Weighted clusters for a compass–Heisenberg-type model on a four-coordinated tetragonal net, K = (1, 1), J = 0.2

Spins 1/2 with Pauli matrices σ = (X, Y, Z) sit on an infinite four-coordinated tetragonal net. Its 3D cell has eight sites (A1 to A8), and A7(0,0,−1) is A7 shifted by (0,0,−1) cells. Each cell's 16 bonds form two symmetry classes:
class 1, K₁ = 1: x-bonds A1–A3, A1–A7(0,0,−1), A2–A5(0,0,−1), A2–A6(1,1,0), A3–A4(0,−1,0), A4–A7(1,1,0), A5–A8, A6–A8(0,−1,0) (making chains)
class 2, K₂ = 1: y-bonds A1–A8, A2–A4, A3–A5, A6–A7; z-bonds A1–A2, A3–A6, A4–A8, A5–A7 (making squares)
H = Σ K σᵞᵢσᵞⱼ + J Σ σᵢ·σⱼ counts each bond once, with J = 0.2. Here γ is the bond's own axis. Bound the ground-state energy per site, e.

Bounds are rounded outwards (lower ones down, upper ones up). Unless stated otherwise, gaps and percentages come from the printed numbers.

Let k₁, k₂ be the means of ⟨σᵞσᵞ⟩ over each class and c₁, c₂ those of ⟨σ·σ⟩ over each class. Then e = k₁ + k₂ + 0.2 c₁ + 0.2 c₂. A symmetry that permutes the bonds' axes permutes X, Y and Z with them, by a rotation that includes time reversal if the permutation is odd. One bond is diagonal in Bell states, with levels −1.6, −0.8, 1.2, 1.2. Term by term, e ≥ −2 × 1.6 = −3.2000.

Any state bounds e from above. These repeat a unit along the given cell vectors, perhaps with commuting or disjoint gates on top, so that interval arithmetic can evaluate them on the infinite lattice.
optimized unit | repeated by | e ≤
eight unentangled spins | (1,0,0) (0,1,0) (0,0,1) | −1.4 + 10⁻⁶
eight spins with 16 commuting gates exp(−iθSᶻSᶻ), one a bond, in local axes | (1,0,0) (0,1,0) (0,0,1) | −1.6007
one 14-site and one 10-site cluster | (1,1,2) (1,0,0) (0,1,−1) | −1.5841
one 16-site cluster joined by three 4-site gates | (1,1,0) (1,0,1) (0,1,1) | −1.6152

For Anderson's cluster bound, spread one cell's total couplings, 8 for k₁, 8 for k₂, 1.6 for c₁ and 1.6 for c₂, over the matching terms in a cluster, to make an operator W. Averaged over its symmetry copies, ⟨W⟩ = 8e in the ground state, so e ≥ λ/8 for its lowest eigenvalue λ. The weights can be tuned, and other terms added with weights that cancel over equivalent places, since neither changes that average. These are five of 38 clusters tried with tuned weights, each the best trade-off of bound and simplicity in its size range, except III, picked as a weaker contrast:
I, A1 with its four neighbours and one further site: A1, A2, A8, A4, A3, A7(0,0,−1)
II, a class-2 bond with its six neighbours: A1, A8, A2, A4, A3, A5, A6(0,1,0), A7(0,0,−1)
III, a square with four of its eight neighbours: A1, A3, A5, A8, A2(0,0,1), A4(0,−1,0), A6(0,1,0), A7(0,0,−1)
IV, a square with seven of its eight neighbours: A1, A3, A5, A8, A7, A6, A2, A4, A7(0,0,−1), A4(0,−1,0), A2(0,0,1)
V, a square with its eight neighbours: A1, A3, A5, A8, A2, A4, A6, A7, A2(0,0,1), A4(0,−1,0), A6(0,1,0), A7(0,0,−1)

The table has certified lower bounds on e, with the number of free weights in brackets. The gap is from a row's best bound to the best trial state's energy, relative to that energy's magnitude, 1.6152.
cluster | sites | bonds by class | equal weights | tuned weights | added pair terms | added four-site terms | gap | seconds
I | 6 | 2+4 | −1.9576 | −1.7638 (2) | −1.7588 (6) | −1.7580 (10) | 8.8% | 0.2
II | 8 | 4+5 | −1.8720 | −1.7170 (8) | −1.6781 (27) | not run | 3.9% | 0.6
III | 8 | 6+2 | −2.0042 | −1.9702 (2) | −1.9644 (5) | none free | 22% | 0.9
IV | 11 | 5+8 | −1.8582 | −1.6705 (22) | −1.6449 (133) | not run | 1.8% | 45
V | 12 | 6+8 | −1.8584 | −1.6650 (6) | −1.6436 (23) | not run | 1.8% | 7
On V, tuned weights close 80% of the gap from −1.8584 and added pair terms 8.8%. The 6 sites of I beat the 8 of III by 0.2064.

Number the sites of V from 1 to 12. Each row's terms share its weight evenly.
for | terms | equal weight | mean in a ground state of that W | tuned weight
k₁ | 1–2, 3–4 | 8/3 | −0.752 | 7.3
k₁ | 1–12, 2–10, 3–9, 4–11 | 16/3 | −0.909 | 0.7
k₂ | 1–4, 2–3 | 2 | −0.227 | 3.7
k₂ | 1–5, 2–7, 3–8, 4–6 | 4 | −0.304 | 3.7
k₂ | 5–6, 7–8 | 2 | −0.879 | 0.6
c₁ | 1–2, 3–4 | 8/15 | −1.016 | 0.4
c₁ | 1–12, 2–10, 3–9, 4–11 | 16/15 | −1.741 | 1.2
c₂ | 1–4, 2–3 | 0.4 | −1.155 | 0.9
c₂ | 1–5, 2–7, 3–8, 4–6 | 0.8 | −0.795 | 0.9
c₂ | 5–6, 7–8 | 0.4 | −2.719 | −0.2
Equal weights let k₂ be −0.879 on 5–6 but −0.227 on the equivalent 1–4. Tuning gives these two terms the weights 0.30 and 1.9, and both means become −0.363 in a mixture of the tuned W's lowest states. With these rounded weights, interval Cholesky factorization proves W ≥ −13.3233, so e ≥ −1.6655. The table's −1.6650 comes from a separate certificate, with the weights tuned to seven decimals.

That optimum still tells apart operators that the lattice makes equivalent. Added terms equalize the sets (a), (b) and (c) in turn, each the best of up to four tried, using four of the 17 further free weights.
set | added terms | mean just before its turn | weight
(a) | X₁X₈, X₂X₆, X₃X₅, X₄X₇ | −0.621 | 1.9
(a) | X₅X₁₁, X₆X₁₂, X₇X₉, X₈X₁₀ | −0.754 | −1.9
(b) | Y₁Y₃, Y₂Y₄ | 0.117 | −0.3
(b) | Z₅Z₁₂, Z₆Z₁₁, Z₈Z₉, Z₇Z₁₀ | 0.264 | 0.3
(c) | X₁X₄, X₂X₃ | −0.769 | −0.4
(c) | X₁X₅, X₂X₇, X₃X₈, X₄X₆ | −0.762 | 0
(c) | X₅X₆, X₇X₈ | −0.722 | 0.4
The ten earlier weights are now 6.2, 1.8, 3.2, 4.3, 0.5, 0.4, 1.2, 1.2, 0.7, −0.3. With this rounding, W ≥ −13.1777, so e ≥ −1.6473, a gain of 0.0182. With unrounded weights, the three steps bring 77%, 17% and 6% of the gain. The table's −1.6436 comes from a separate certificate, with all 23 free weights tuned to seven decimals.

The best lower bound is the table's entry for V with added pair terms, whose certificate isn't printed. So −1.6436 ≤ e ≤ −1.6152, which is 0.2152 to 0.2436 below the unentangled state's −1.4. Diagonalizing 16 sites with periods (1,1,0) (1,0,1) (0,1,1) gives an uncertified −1.6267.
uncertified mean | optimum of cluster V | best trial state | difference × coefficient in e
k₁ | −0.7756 | −0.8365 | −0.0609
k₂ | −0.3409 | −0.2751 | 0.0658
c₁ | −1.1740 | −1.0813 | 0.0185
c₂ | −1.4611 | −1.4370 | 0.0048
The last column adds up to 0.0282, which differs from cluster V's gap of 0.0284 owing to rounding.

Retuning cluster IV, without added terms, at other values of J gives these bounds, beside its uncertified means:
J | e ≥ | k₁ | k₂ | c₁ | c₂
−0.4 | −1.3645 | −0.57 | −0.45 | 0.34 | 0.53
−0.2 | −1.2209 | −0.73 | −0.38 | −0.14 | 0.69
0 | −1.1604 | −0.82 | −0.34 | −0.82 | −0.34
0.4 | −2.2202 | −0.72 | −0.39 | −1.35 | −1.45
0.6 | −2.7838 | −0.68 | −0.41 | −1.40 | −1.44
1 | −3.9285 | −0.62 | −0.43 | −1.44 | −1.44
Used as a trial state at another J, the original ground state has energy e + (c₁ + c₂)(J − 0.2), which can't be below that row's bound. Since e ≤ −1.6152, J = 1 gives c₁ + c₂ ≥ (−3.9285 + 1.6152)/0.8 ≥ −2.892 and J = 0 gives c₁ + c₂ ≤ (−1.1604 + 1.6152)/(−0.2) ≤ −2.274.